Delsarte–Yudin and Cohn–Woo three-point bounds for 48 particles on the sphere S⁵ with the Riesz repulsion 1/r⁶

N = 48 classical particles lie on the unit sphere in ℝ⁶, and r is the chord between two. The energy E sums 1/r⁶ over all 1128 pairs, and E₀ is its minimum.

Bounds are rounded outwards (lower ones down, upper ones up). The percentages that pairs and triples leave or close come from the printed bounds.

With t = x·y = 1 − r²/2, a pair has f(t) = 1/(2 − 2t)³. The zonal polynomials of S⁵ are P₁ = t, P₂ = (6t² − 1)/5, P₃ = (8t³ − 3t)/5, P₄ = (80t⁴ − 48t² + 3)/35, P₅ = (24t⁵ − 20t³ + 3t)/7, P₆ = (112t⁶ − 120t⁴ + 30t² − 1)/21, … By the addition theorem, each structure factor S_k = 1 + (1/24) Σ_pairs P_k(t) is a sum of squares. For h = Σ c_k P_k,
E = 1152 c₀ − 24 h(1) + Σ_pairs (f − h) + 24 Σ_(k≥1) c_k S_k,
so E₀ ≥ 1152 c₀ − 24 h(1) if h ≤ f and c₁, c₂, … ≥ 0.

Where should h touch f? The uniform moments are ⟨t^j⟩ = 0, 1/6, 0, 1/16, 0, 1/32, … If S₁ to S_m vanished, a particle's 47 partners would have Σ t^j = 48⟨t^j⟩ − 1 = −1, 7, −1, 2, −1, 1/2, … up to j = m. Rule m, the Gauss or Radau quadrature for these sums, puts w partners at each root t of a polynomial. As f's derivatives are nonnegative, its Hermite interpolant there is an h ≤ f. Each has c_k ≥ 0, and proves E₀ ≥ 24 Σ w f. The last column is the rule's own 1 + Σ w P_(m+1)(t), which no real configuration can make negative. All entries are calculated from the unrounded t and w.
m | polynomial | t (w) | f(t) | lower bound | S_(m+1)
1 | 47t + 1 | −0.021 (47) | 0.1173 | 132 | −8.4
2 | (t + 1)(23t − 3) | −1 (6.31), 3/23 (40.69) | 0.01563, 0.1901 | 188 | −8.3
3 | 41t² + 5t − 6 | −0.448 (21.09), 0.326 (25.91) | 0.04114, 0.4090 | 275.1 | −2.0
4 | (t + 1)(24t² − t − 3) | −1 (1.27), −1/3 (23.82), 3/8 (21.9) | 0.01563, 0.05273, 0.5120 | 299.7 | −0.71
5 | 56t³ + 40t² − 11t − 5 | −0.821 (3.06), −0.281 (23.23), 0.387 (20.72) | 0.02070, 0.05951, 0.5439 | 305.12 | 2.8
At m = 6, the rule has a root outside (−1, 1). Rule 5 has S₇ = 2.2, S₈ = −0.53, S₉ = 0.61, S₁₀ = 1.4, S₁₁ = 1.1. Imposing S_k ≥ 0 up to k = 20 gives 305.40.

For an explicit h of degree 5, round the nodes to −0.8, −0.8, −0.3, −0.3, 0.4, 0.4 (doubled where h is tangent). Calculated unrounded and shown to 5 decimals, f's divided differences are
order 0: 0.02143, 0.02143, 0.0569, 0.0569, 0.5787, 0.5787
order 1: 0.03572, 0.07092, 0.1313, 0.74544, 2.89352
order 2: 0.0704, 0.12075, 0.87735, 3.06868
order 3: 0.10068, 0.6305, 3.13048
order 4: 0.44151, 2.08332
order 5: 1.36817
h = 0.02143 + 0.03572(t + 0.8) + 0.0704(t + 0.8)² + 0.10068(t + 0.8)²(t + 0.3) + 0.44151(t + 0.8)²(t + 0.3)² + 1.36817(t + 0.8)²(t + 0.3)²(t − 0.4)
= 0.10831 + 0.2841t + 0.80537t² + 2.18023t³ + 2.90422t⁴ + 1.36817t⁵
= 0.42405 + 1.35822 P₁ + 2.12325 P₂ + 2.07523 P₃ + 1.2706 P₄ + 0.39905 P₅.
Here f − h = (t + 0.8)²(t + 0.3)²(t − 0.4)² f⁽⁶⁾(ξ)/720 ≥ 0, h(1) = 7.6504 and E₀ ≥ 304.8.

Could real particles follow rule 5? Call its shells A, B, C. The polynomials ℓ_a = Σ ℓ_ak P_k that are 1 on shell a and 0 on the others are 0.0887 − 0.1635 P₁ + 1.2759 P₂, 0.4195 − 1.201 P₁ − 2.308 P₂, 0.4918 + 1.3645 P₁ + 1.0321 P₂. Sums of their products would be uniform averages, so a pair in shell c, at t, would carry 48 Σ ℓ_ak ℓ_bk P_k(t)/n_k − ℓ_a(1)δ_bc − ℓ_b(1)δ_ac triangles with the other sides a and b, where n_k = 1, 6, 20 counts harmonics. The table uses the unrounded t and ℓ, and takes each triangle on one of its sides.
ab on c | Gram determinant | count
AA on A | −2.13 | 0.179
AB on A | −0.806 | −0.719
AC on A | 0.024 | 2.596
BB on A | 0.039 | 6.758
BC on A | 0.276 | 17.186
CC on A | −0.221 | 0.938
BB on B | 0.719 | 10.039
BC on B | 0.753 | 11.297
CC on B | 0.537 | 7.16
CC on C | 0.666 | 11.554
The count is negative for AB on A. The count is positive, although a negative determinant forbids the triangle, for AA on A and CC on A.

For three distinct particles x, y, z let u = x·y, v = x·z, p = y·z − uv and q = (1 − u²)(1 − v²). The zonal polynomials of the azimuths about x become Q₀ = 1, Q₁ = p, Q₂ = (5p² − q)/4, Q₃ = (7p³ − 3pq)/4, Q₄ = (21p⁴ − 14p²q + q²)/8, Q₅ = (33p⁵ − 30p³q + 5pq²)/8, … Averaged over triples, M_k[i, j] = 46⟨u^i v^j Q_k⟩ + ⟨u^(i+j) (1 − u²)^k⟩ is positive semidefinite, by the same addition theorem, and the Gram determinant requires q ≥ p². A semidefinite program adds this up to total degree D, and interval arithmetic verifies its bound.
D | moments | nearest shells t (w) with w > 0.06, uncertified | lower bound | seconds
10 | 66 | …, −0.91 (0.9), −0.47 (10.1), −0.19 (15.5), 0.39 (19.8), 0.5 (0.3) | 307.33 | 0.95
12 | 101 | …, −0.51 (7.5), −0.24 (15.8), −0.02 (2.7), 0.39 (19.4), 0.52 (0.3) | 308.68 | 1.1
14 | 146 | …, −0.58 (2.8), −0.4 (10.3), −0.16 (12.7), 0.23 (1.4), 0.4 (18.6) | 309.10 | 7.8
16 | 203 | …, −0.46 (9.2), −0.27 (10), −0.04 (7.1), 0.33 (2.1), 0.41 (17) | 309.93 | 43

The best of 1000 numerical descents has, numerically, the same distances around every particle. Its pairs lie at t = −1 (×24), −0.484 (×48), −0.452 (×48), −0.427 (×192), −0.259 (×48), −0.256 (×192), −0.097 (×24), 0.097 (×24), 0.256 (×192), 0.259 (×48), 0.427 (×192), 0.452 (×48), 0.484 (×48), where f = 0.01563, 0.03827, 0.04087, 0.04303, 0.06270, 0.06311, 0.09470, 0.1697, 0.3033, 0.3067, 0.6639, 0.7576, 0.9082 (at the unrounded t). Its verified energy gives 309.93 ≤ E₀ ≤ 314.30. Pairs alone leave 2.8% of the upper bound. Triples close 21.7% of that at D = 10, 36.9% at D = 12, 41.6% at D = 14 and 50.9% at D = 16, leaving 1.4%.

At D = 12 the gain over pairs (uncertified) falls to 75% without M₀, 34% without M₁, 56% without M₂ and 79% without M₃. It stays above 95% without any one of q ≥ p², M₄ and M₅. These tests don't cover the other constraints. At D = 16, S₁ to S₉ are 0, 0.0014, 0, 0.0015, 0.13, 3.0, 0.91, 0.96, 0.16 in the relaxed optimum (where 0 means under 10⁻⁴) and 0, 0, 0, 0.0068, 0, 3.7, 0, 1.3, 0 in the trial. On the trial, the certificate's slack comes from penalized triangles (46%), M₃ (29%), M₄ (15%) and smaller terms (10%). No pair's slack can exceed the gap, so interval bounds on it show that a ground state has every r ≥ 0.57.